# A lower bound from sets of anticommuting Pauli strings: the out-of-plane π electrons of the propargyl radical with its C3–H5 and C3–H6 bonds stretched to 1.40 Å

The propargyl radical (C₃H₃, SMILES C#C[CH2], with its heavy atoms numbered from the left), with its C3–H5 and C3–H6 bonds stretched from 1.07 to 1.40 Å. Bond lengths in Å: C1–C2 1.22. We keep 3 electrons in 3 atom-centred combinations of ROHF/6-31G orbitals of the doublet, and freeze the other 18. They are 1 = p(C1), 2 = p(C2), 3 = p(C3). Only the Coulomb integrals (pp|qq) are kept, and the mean field of the others is included in h.

H = Σ h_pq E_pq + ½ Σ (pq|rs) (E_pq E_rs − δ_qr E_ps), where E_pq = a†_p↑ a_q↑ + a†_p↓ a_q↓. It is defined by these rounded integrals, in units of 10 millihartree, with h_pq = h_qp and (pq|rs) = (qp|rs) = (rs|pq). Any others are zero.
h11 = −91, h22 = −104, h33 = −91, h12 = −18, h13 = 4, h23 = −15
(11|11) = 61, (11|22) = 35, (11|33) = 19, (22|22) = 66, (22|33) = 33, (33|33) = 59

Proved bounds are rounded outwards, and the gaps between them come from the printed numbers. Means, estimates and other approximate numbers below are rounded one at a time, so a list of them can miss its exact total in the last digit, and one that shows as zero may just be small. The bounds and gains that are used to compare choices come from unrounded coefficients, so a proof with rounded ones can differ from them. Choices that are combined are tuned again together, so their gains do not simply add.

The aim is to bound the lowest energy E with two up and one down electron from below, mainly by using which terms of H anticommute.

## Pauli strings

Give each spin orbital a qubit, and write a string as its 3 up qubits, a dot and its 3 down qubits. The Jordan–Wigner mapping turns an occupation into (1 − Z)/2, and a hop a†_p a_q + a†_q a_p into (XZ…ZX + YZ…ZY)/2, running from p to q. With fixed numbers of up and down electrons, exchanging X and Y in a half that has an even number of each, as all of ours do, leaves a string's mean unchanged. So we may add up the coefficients of such equivalent strings, and later use whichever of them is convenient. Then E is the mean, in the ground state, of
−152.5 + 3.25 ZII·III + 1.5 IZI·III + 4.75 IIZ·III + 3.25 III·ZII + 1.5 III·IZI + 4.75 III·IIZ + 8.75 ZZI·III + 4.75 ZIZ·III + 15.25 ZII·ZII + 8.75 ZII·IZI + 4.75 ZII·IIZ + 8.25 IZZ·III + 8.75 IZI·ZII + 16.5 IZI·IZI + 8.25 IZI·IIZ + 4.75 IIZ·ZII + 8.25 IIZ·IZI + 14.75 IIZ·IIZ + 8.75 III·ZZI + 4.75 III·ZIZ + 8.25 III·IZZ − 18 XXI·III + 4 XZX·III − 15 IXX·III − 18 III·XXI + 4 III·XZX − 15 III·IXX

Each string P has P² = 1, so 1 ± P = (1 ± P)²/2 is a square. Bounding every string by itself gives E ≥ −152.5 − 226.5 = −379.

## A trial state

H is small enough to diagonalize numerically, so we use the ground state and its energy to choose a short trial state, allowing up to nine configurations and 36 determinants in all. For an upper bound, mix these configurations, where |20↑⟩ means a†_1↑ a†_1↓ a†_3↑ acting on the vacuum, and so on:
φ1 = |↑↑↓⟩ − 2|↑↓↑⟩ + |↓↑↑⟩
φ2 = |20↑⟩
φ3 = |02↑⟩
φ4 = |↑20⟩
φ5 = |↑02⟩
φ6 = |0↑2⟩
φ7 = |2↑0⟩
The determinant |↑↑↓⟩ has the energy −91 − 104 − 91 + 35 + 19 + 33 = −199. By the Slater–Condon rules, the lower triangle of ⟨φi|H + 199|φj⟩ is
φ1: 0
φ2: 54, 25
φ3: 54, 0, 32
φ4: −45, 0, 4, 36
φ5: −45, −4, 0, 0, 23
φ6: 0, 0, 15, 0, −18, 38
φ7: 0, −15, 0, 18, 0, 0, 44
Take ψ = 10 φ1 − 10 φ2 − 10 φ3 + 8 φ4 + 9 φ5 + 4 φ6 − 4 φ7. Then ⟨ψ|H + 199|ψ⟩ = −30489 and ⟨ψ|ψ⟩ = 977, so E ≤ −199 − 30489/977 ≤ −230.20.

## Using the numbers of electrons

A term c P wastes |c| + c ⟨P⟩, which we work out, like the later slacks and sums of squares, from unrounded means. In ψ, the strings with only Z waste about 117.4, because they can't all take their best signs at once, and the others waste 31.4. But the numbers of electrons are fixed, so
M↑ = 1 + ZII·III + IZI·III + IIZ·III
M↓ = −1 + III·ZII + III·IZI + III·IIZ
are zero. So we can add ½ (M B + B M) for any B, which is the product M B without the pairs of strings that anticommute. Each string in B adds its coefficient to all its products with a single Z, so it can reduce several of them at once. We can also subtract a product (1 ± P)(1 ± P′) of commuting strings, which is a square, and wastes little if one factor nearly vanishes in ψ. We let B have a constant, each single Z and each hop with a nonzero (pq|rr), and allow every product in which P and P′ are single Z, or are ZZ that share a Z. We expect good multiples to cancel the strings whose signs are wrong for ψ, and to leave large ones with the right sign, as the next step will need those. To find the multiples, we don't use ψ, but look ahead, and tune them for a high bound together with sets of anticommuting strings of any size, with a small penalty on the products. We keep those multiples throughout, though others may suit single strings or pairs better. With multiples that were tuned numerically, together with anticommuting sets, adding
M↑ (−0.5 − 3 ZII·III − 4.25 IZI·III − 4 IIZ·III − 4.75 III·ZII − 8.25 III·IZI − 5.75 III·IIZ) + M↓ (−0.25 − 0.5 ZII·III − 2.5 IZI·III − 1.75 III·ZII − 7 III·IZI − 1.25 III·IIZ)
and subtracting
1.5(1 + ZZI·III)(1 + ZII·ZII) + 1.5(1 − ZIZ·III)(1 − ZII·IIZ)
leaves the constant −177 and these strings.

| string | coefficient | mean in ψ |
| --- | --- | --- |
| ZII·III | 0.25 | −0.56 |
| IZI·III | −0.75 | 0.19 |
| IIZ·III | 0.25 | −0.63 |
| ZIZ·III | −0.75 | 0.19 |
| ZII·ZII | 8.5 | −0.53 |
| IZI·IZI | 5.75 | −0.29 |
| IIZ·IIZ | 7.5 | −0.64 |
| III·ZIZ | 1.75 | 0.15 |
| XXI·III | −18 | 0.69 |
| XZX·III | 4 | −0.33 |
| IXX·III | −15 | 0.59 |
| III·XXI | −18 | 0.68 |
| III·XZX | 4 | 0.35 |
| III·IXX | −15 | 0.61 |

The products waste about 0.7. Now the strings with only Z waste about 14.3 and the others 31.4, and bounding each by itself gives E ≥ −177 − 99.5 = −276.5.

## Pairs of anticommuting strings

Two strings anticommute when the number of places at which they have different letters, neither of them I, is odd. If all the strings in A = Σ c P anticommute with each other, their cross terms cancel and A² = Σ c². So for any r ≥ √(Σ c²), r + A ≥ (r + A)²/2r ≥ 0, and the whole set costs r in place of Σ |c|. We take r to be that root, rounded up. A small term x that joins a large term z then adds only about x²/2z. So we expect a string whose mean is small to do best with a partner that is large and already has the right sign. A large string can be divided among several sets, and it is best divided in proportion to the sizes of its partners.

Searching numerically through the 28 inequivalent pairs for the best bound, and then dropping any that add little, gives these.

| set | r | slack in ψ |
| --- | --- | --- |
| −3.9 XXI·III + 4 XZX·III | 5.59 | 1.60 |
| −0.75 ZIZ·III − 0.8 IYY·III | 1.1 | 0.48 |
| −14.1 XXI·III − 14.2 IYY·III | 20.02 | 1.89 |
| 8.5 ZII·ZII − 8 III·XXI | 11.68 | 1.78 |
| 5.75 IZI·IZI − 5.5 III·XXI | 7.96 | 2.53 |
| 1.75 III·ZIZ − 1.7 III·XXI | 2.44 | 1.56 |
| 7.5 IIZ·IIZ − 7.9 III·IXX | 10.9 | 1.27 |
| 4 III·XZX − 4.2 III·IXX | 5.8 | 4.61 |
| −2.8 III·XXI − 2.9 III·IYY | 4.04 | 0.36 |

That leaves, outside any set,
0.25 ZII·III − 0.75 IZI·III + 0.25 IIZ·III
whose sizes add up to 1.25, with a slack of about 0.81 in ψ.
Hence E ≥ −177 − 5.59 − 1.1 − 20.02 − 11.68 − 7.96 − 2.44 − 10.9 − 5.8 − 4.04 − 1.25 = −247.78.

## Larger sets

The same square shows that the means of anticommuting strings obey the uncertainty relation Σ ⟨P⟩² ≤ 1. The bound above, with its best shares, would be reached if each string had the mean −c/r of its set, or ±1 outside any set. A larger set can help only if those means break the relation. Repeat the numerical search, with sets of any size. Its result includes nine larger sets. The table has the three with the largest r, and for comparison four random sets, cut to their three largest strings. The last column is what each would add alone to the pairs' bound (computed, not proved).

| source | strings | means that reach the bound | their sum of squares | the same sum in ψ | gain |
| --- | --- | --- | --- | --- | --- |
| the search | IZI·IZI, XXI·III, IYY·III | −0.72, 0.70, 0.71 | 1.52 | 0.91 | 3.2 |
| the search | IZI·IZI, III·XXI, III·IYY | −0.72, 0.69, 0.72 | 1.52 | 0.93 | 2.4 |
| the search | ZII·ZII, XXI·III, XZX·III | −0.72, 0.70, −0.71 | 1.52 | 0.86 | 1.8 |
| random | ZII·III, XXI·III, XZX·III | −1.00, 0.70, −0.71 | 2.00 | 0.89 | 0.2 |
| random | IZI·III, XXI·III, IYY·III | 1.00, 0.70, 0.71 | 2.00 | 0.86 | 0.7 |
| random | ZII·ZII, III·XXI, III·XZX | −0.72, 0.69, −0.69 | 1.48 | 0.86 | 2.0 |
| random | III·ZIZ, III·XXI, III·IYY | −0.72, 0.69, 0.72 | 1.52 | 0.86 | 1.0 |

In full, that search gives these sets.

| set | r | slack in ψ |
| --- | --- | --- |
| 4.3 ZII·ZII − 5 XXI·III + 2.3 XZX·III | 6.99 | 0.54 |
| 3.7 IIZ·IIZ + 1.7 XZX·III − 3.5 IXX·III | 5.37 | 0.38 |
| −0.75 IZI·III − 2.2 XXI·III − 1.9 IYY·III | 3.01 | 0.23 |
| −0.75 ZIZ·III − 2.2 XXI·III − 1.9 IYY·III | 3.01 | 0.23 |
| 2.95 IZI·IZI − 8.6 XXI·III − 7.7 IYY·III | 11.92 | 0.57 |
| 4.2 ZII·ZII − 5 III·XXI + 2.3 III·XZX | 6.93 | 2.13 |
| 3.8 IIZ·IIZ + 1.7 III·XZX − 3.5 III·IXX | 5.44 | 1.46 |
| 2.8 IZI·IZI − 8 III·XXI − 7 III·IYY | 11 | 0.44 |
| 1.75 III·ZIZ − 5 III·XXI − 4.5 III·IYY | 6.96 | 1.07 |

That leaves, outside any set,
0.25 ZII·III + 0.25 IIZ·III
whose sizes add up to 0.5, with a slack of about 0.20 in ψ.
Hence E ≥ −177 − 6.99 − 5.37 − 3.01 − 3.01 − 11.92 − 6.93 − 5.44 − 11 − 6.96 − 0.5 = −238.13.

## Result

So −238.13 ≤ E ≤ −230.20 is proved for this Hamiltonian. The window is 7.93 wide (about 79 millihartree). Diagonalizing in floating point gives E ≈ −230.46, which isn't part of the proof.

# The same method for one C–C π bond and one C–O π bond of methylketene with its C2–C3–O angle at 165°

Methylketene (C₃H₄O, SMILES CC=C=O, with its heavy atoms numbered from the left), with its C2–C3–O angle set to 165°. Its heavy atoms lie in the xy plane. Bond lengths in Å: C2–C3 1.29; C3–O 1.16. We keep 4 electrons in 4 localized RHF/6-31G orbitals, and freeze the other 26. Filled in the mean field: 1 = π(C3–O), 2 = πz(C2–C3). Empty: 3 = π*(C3–O), 4 = πz*(C2–C3). Only the repulsion integrals that round to at least 30 millihartree in size are kept, and the mean field of the others is included in h.

H = Σ h_pq E_pq + ½ Σ (pq|rs) (E_pq E_rs − δ_qr E_ps), where E_pq = a†_p↑ a_q↑ + a†_p↓ a_q↓. It is defined by these rounded integrals, in units of 10 millihartree, with h_pq = h_qp and (pq|rs) = (qp|rs) = (rs|pq). Any others are zero.
h11 = −179, h22 = −152, h33 = −143, h44 = −128, h13 = −3, h24 = 17
(11|11) = 60, (11|22) = 30, (11|33) = 53, (11|44) = 39, (22|22) = 47, (22|33) = 38, (22|44) = 46, (33|33) = 57, (33|44) = 46, (44|44) = 49
(13|13) = 15, (24|24) = 13
(11|13) = −11, (11|24) = −9, (22|13) = 7, (33|24) = −10, (44|13) = 5, (44|24) = −3

The aim is to bound the lowest energy E with two up and two down electrons from below, mainly by using which terms of H anticommute.

## Pauli strings

Give each spin orbital a qubit, and write a string as its 4 up qubits, a dot and its 4 down qubits. With fixed numbers of up and down electrons, exchanging X and Y in a half that has an even number of each, as all of ours do, leaves a string's mean unchanged, and so does exchanging the two halves, in a ground state that is even or odd under reversing all spins. So we may add up the coefficients of such equivalent strings, and later use whichever of them is convenient. Then E is the mean, in that ground state, of
−310.75 + 34.5 ZIII·IIII + 21 IZII·IIII − 15 IIZI·IIII − 21 IIIZ·IIII + 15 ZZII·IIII + 19 ZIZI·IIII + 19.5 ZIIZ·IIII + 15 ZIII·ZIII + 15 ZIII·IZII + 26.5 ZIII·IIZI + 19.5 ZIII·IIIZ + 19 IZZI·IIII + 16.5 IZIZ·IIII + 11.75 IZII·IZII + 19 IZII·IIZI + 23 IZII·IIIZ + 23 IIZZ·IIII + 14.25 IIZI·IIZI + 23 IIZI·IIIZ + 12.25 IIIZ·IIIZ − 7 XIXI·IIII + 7 XZXI·IIII − 5 XZXZ·IIII + 11 XZXI·ZIII − 7 XZXI·IZII − 5 XZXI·IIIZ + 10 IXIX·IIII − 7 IXZX·IIII + 9 ZXZX·IIII + 9 IXZX·ZIII + 10 IXZX·IIZI + 3 IXZX·IIIZ + 15 XZXI·XZXI + 13 IXZX·IXZX

Bounding every string by itself gives E ≥ −310.75 − 500.75 = −811.5.

## A trial state

H is small enough to diagonalize numerically, so we use the ground state and its energy to choose a short trial state, allowing up to nine configurations and 36 determinants in all. For an upper bound, mix these configurations, where |2200⟩ means a†_1↑ a†_1↓ a†_2↑ a†_2↓ acting on the vacuum, and so on:
φ1 = |2200⟩
φ2 = |0220⟩
φ3 = |2002⟩
The determinant |2200⟩ has the energy −2·179 − 2·152 + 60 + 47 + 4·30 = −435. By the Slater–Condon rules, the lower triangle of ⟨φi|H + 435|φj⟩ is
φ1: 0
φ2: 15, 101
φ3: 13, 0, 86
Take ψ = 20 φ1 − 3 φ2 − 3 φ3. Then ⟨ψ|H + 435|ψ⟩ = −1677 and ⟨ψ|ψ⟩ = 418, so E ≤ −435 − 1677/418 ≤ −439.01.

## Using the numbers of electrons

A term c P wastes |c| + c ⟨P⟩, which we work out, like the later slacks and sums of squares, from unrounded means. In ψ, the strings with only Z waste about 262.5, because they can't all take their best signs at once, and the others waste 110.0. But the numbers of electrons are fixed, so
M↑ = ZIII·IIII + IZII·IIII + IIZI·IIII + IIIZ·IIII
is zero. So we can add ½ (M B + B M) for any B, which is the product M B without the pairs of strings that anticommute. With multiples that were tuned numerically, together with anticommuting sets, adding
M↑ (−7.25 ZIII·IIII − 7.25 IZII·IIII − 11.75 IIZI·IIII − 9 IIIZ·IIII − 14.75 IIII·ZIII − 11.5 IIII·IZII − 11.75 IIII·IIZI − 11.5 IIII·IIIZ + 5 XZXI·IIII − 9 IXZX·IIII − 3.75 IIII·IXZX)
and subtracting
0.5(1 + ZIII·IIII)(1 + IZII·IIII) + 0.25(1 + ZIII·IIII)(1 + IIII·ZIII) + 4(1 + ZIII·IIII)(1 + IIII·IZII) + 15.5(1 + ZIII·IIII)(1 − IIII·IIIZ) + 0.25(1 + IZII·IIII)(1 + IIII·IZII) + 5(1 + IZII·IIII)(1 − IIII·IIZI) + 2.25(1 − IIZI·IIII)(1 − IIIZ·IIII) + 2.5(1 − IIZI·IIII)(1 − IIII·IIZI) + 1.75(1 − IIZI·IIII)(1 − IIII·IIIZ) + 0.75(1 − IIIZ·IIII)(1 − IIII·IIIZ)
leaves the constant −378.75 and these strings.

| string | coefficient | mean in ψ |
| --- | --- | --- |
| ZIII·IIII | 14 | −0.96 |
| IZII·IIII | 11 | −0.96 |
| IIZI·IIII | −1 | 0.96 |
| ZIIZ·IIII | 3.25 | −0.91 |
| ZIII·IZII | −15.25 | 0.91 |
| ZIII·IIIZ | 8.75 | −0.91 |
| IZIZ·IIII | 0.25 | −1.00 |
| IZII·IIZI | 0.75 | −0.91 |
| IIZI·IIIZ | −2 | 0.91 |
| XIXI·IIII | −2 | 0.00 |
| XZXI·IIII | 7 | 0.00 |
| XZXI·ZIII | 11 | 0.00 |
| XZXI·IZII | −7 | 0.00 |
| XZXI·IIIZ | −5 | 0.00 |
| IXIX·IIII | 1 | 0.00 |
| IXZX·IIII | −7 | 0.00 |
| IXZX·ZIII | 5.25 | 0.00 |
| IXZX·IZII | −3.75 | 0.00 |
| IXZX·IIZI | 6.25 | 0.00 |
| IXZX·IIIZ | −0.75 | 0.00 |
| XZXI·XZXI | 15 | −0.29 |
| IXZX·IXZX | 13 | −0.29 |

The products waste about 0.3. Now the strings with only Z waste about 3.7 and the others 76.0, and bounding each by itself gives E ≥ −378.75 − 140.25 = −519.

## Pairs of anticommuting strings

Searching numerically through the 124 inequivalent pairs for the best bound, and then dropping any that add little, gives these.

| set | r | slack in ψ |
| --- | --- | --- |
| 2 ZIII·IIIZ − 2 XIXI·IIII | 2.83 | 1.00 |
| 3.25 ZIIZ·IIII + 3.2 XZXI·IIII | 4.57 | 1.60 |
| −5 ZIII·IZII − 5 XZXI·IIIZ | 7.08 | 2.51 |
| 7.8 IZII·IIII − 7 IXZX·IIII | 10.49 | 3.03 |
| 3.2 IZII·IIII + 2.9 IXZX·IIZI | 4.32 | 1.26 |
| 3.8 XZXI·IIII + 3.9 ZIII·XZXI | 5.45 | 5.45 |
| 7.1 XZXI·ZIII − 7 IZII·XZXI | 9.98 | 9.98 |
| ZIII·IIIZ + IIII·IXIX | 1.42 | 0.51 |
| −5.15 ZIII·IZII + 5.25 ZIII·IXZX | 7.36 | 2.65 |
| −3.75 IXZX·IZII + 3.35 IIZI·IXZX | 5.03 | 5.03 |
| 14 ZIII·IIII + 15 XZXI·XZXI | 20.52 | 2.82 |
| −5.1 ZIII·IZII + 5.1 IXZX·IXZX | 7.22 | 1.10 |
| 5.75 ZIII·IIIZ + 5.9 IXZX·IXZX | 8.24 | 1.29 |
| −2 IIZI·IIIZ + 2 IXZX·IXZX | 2.83 | 0.43 |

That leaves, outside any set,
−IIZI·IIII + 0.25 IZIZ·IIII + 0.75 IZII·IIZI − 0.75 IXZX·IIIZ
whose sizes add up to 2.75, with a slack of about 0.86 in ψ.
Hence E ≥ −378.75 − 2.83 − 4.57 − 7.08 − 10.49 − 4.32 − 5.45 − 9.98 − 1.42 − 7.36 − 5.03 − 20.52 − 7.22 − 8.24 − 2.83 − 2.75 = −478.84.

## Larger sets

Repeat the numerical search, with sets of any size. Its result includes nine larger sets. The table has the three with the largest r, and for comparison four random sets, cut to their three largest strings. The last column is what each would add alone to the pairs' bound (computed, not proved).

| source | strings | means that reach the bound | their sum of squares | the same sum in ψ | gain |
| --- | --- | --- | --- | --- | --- |
| the search | ZIII·IZII, XZXI·IZII, IZII·IXZX, IXZX·IXZX | 0.70, 0.70, 0.74, −0.71 | 2.04 | 0.92 | 3.9 |
| the search | ZIII·IZII, XZXI·ZIII, IIZI·IXZX, XZXI·XZXI | 0.70, −0.71, −0.67, −0.73 | 1.99 | 0.92 | 2.9 |
| the search | ZIII·IIIZ, XZXI·ZIII, ZIII·IXZX, XZXI·XZXI | −0.70, −0.71, −0.71, −0.73 | 2.04 | 0.92 | 4.0 |
| random | ZIIZ·IIII, XZXI·ZIII, XZXI·XZXI | −0.71, −0.71, −0.73 | 1.55 | 0.92 | 0.6 |
| random | ZIII·IZII, XZXI·IIII, IIZI·IXZX | 0.70, −0.70, −0.67 | 1.43 | 0.84 | 0.8 |
| random | IIZI·IIIZ, XIXI·IIII, IXZX·IXZX | 0.70, 0.71, −0.71 | 1.50 | 0.92 | 0.8 |
| random | XIXI·IIII, IXZX·IIZI, ZIII·XZXI | 0.71, −0.67, −0.71 | 1.46 | 0.00 | 0.6 |

In full, that search gives these sets.

| set | r | slack in ψ |
| --- | --- | --- |
| 9.1 ZIII·IIII + 7 XZXI·IIII | 11.49 | 2.78 |
| 4 IZII·IIII − 2.6 IXZX·IIII | 4.78 | 0.95 |
| 2.9 ZIII·IIIZ − 3 XZXI·IIIZ − 2.6 IIII·IXZX | 4.92 | 2.27 |
| −2 IIZI·IIIZ − 2 XZXI·IIIZ − 1.8 IIII·IXZX | 3.36 | 1.53 |
| 4.9 ZIII·IIII + 2.3 XZXI·ZIII + 3.1 XZXI·XZXI | 6.24 | 0.66 |
| 1.1 ZIIZ·IIII + 0.7 XZXI·ZIII + IXIX·IIII + 0.9 XZXI·XZXI | 1.88 | 0.62 |
| 5.85 ZIII·IIIZ + 3.6 XZXI·ZIII + 5.25 ZIII·IXZX + 4.9 XZXI·XZXI | 9.94 | 3.19 |
| −7.5 ZIII·IZII + 4.4 XZXI·ZIII + 6.25 IIZI·IXZX + 6.1 XZXI·XZXI | 12.33 | 3.72 |
| 2.15 ZIIZ·IIII − 2 XIXI·IIII − 0.8 IXZX·IZII + 1.9 IXZX·IXZX | 3.59 | 1.08 |
| 7 IZII·IIII − 0.75 IXZX·IIIZ + 4.4 IXZX·IXZX | 8.31 | 0.35 |
| −7.75 ZIII·IZII − 7 XZXI·IZII − 2.95 IZII·IXZX + 6.7 IXZX·IXZX | 12.76 | 3.75 |

That leaves, outside any set,
−IIZI·IIII + 0.25 IZIZ·IIII + 0.75 IZII·IIZI
whose sizes add up to 2, with a slack of about 0.11 in ψ.
Hence E ≥ −378.75 − 11.49 − 4.78 − 4.92 − 3.36 − 6.24 − 1.88 − 9.94 − 12.33 − 3.59 − 8.31 − 12.76 − 2 = −460.35.

## Result

So −460.35 ≤ E ≤ −439.01 is proved for this Hamiltonian. The window is 21.34 wide (about 213 millihartree). Diagonalizing in floating point gives E ≈ −439.21, which isn't part of the proof.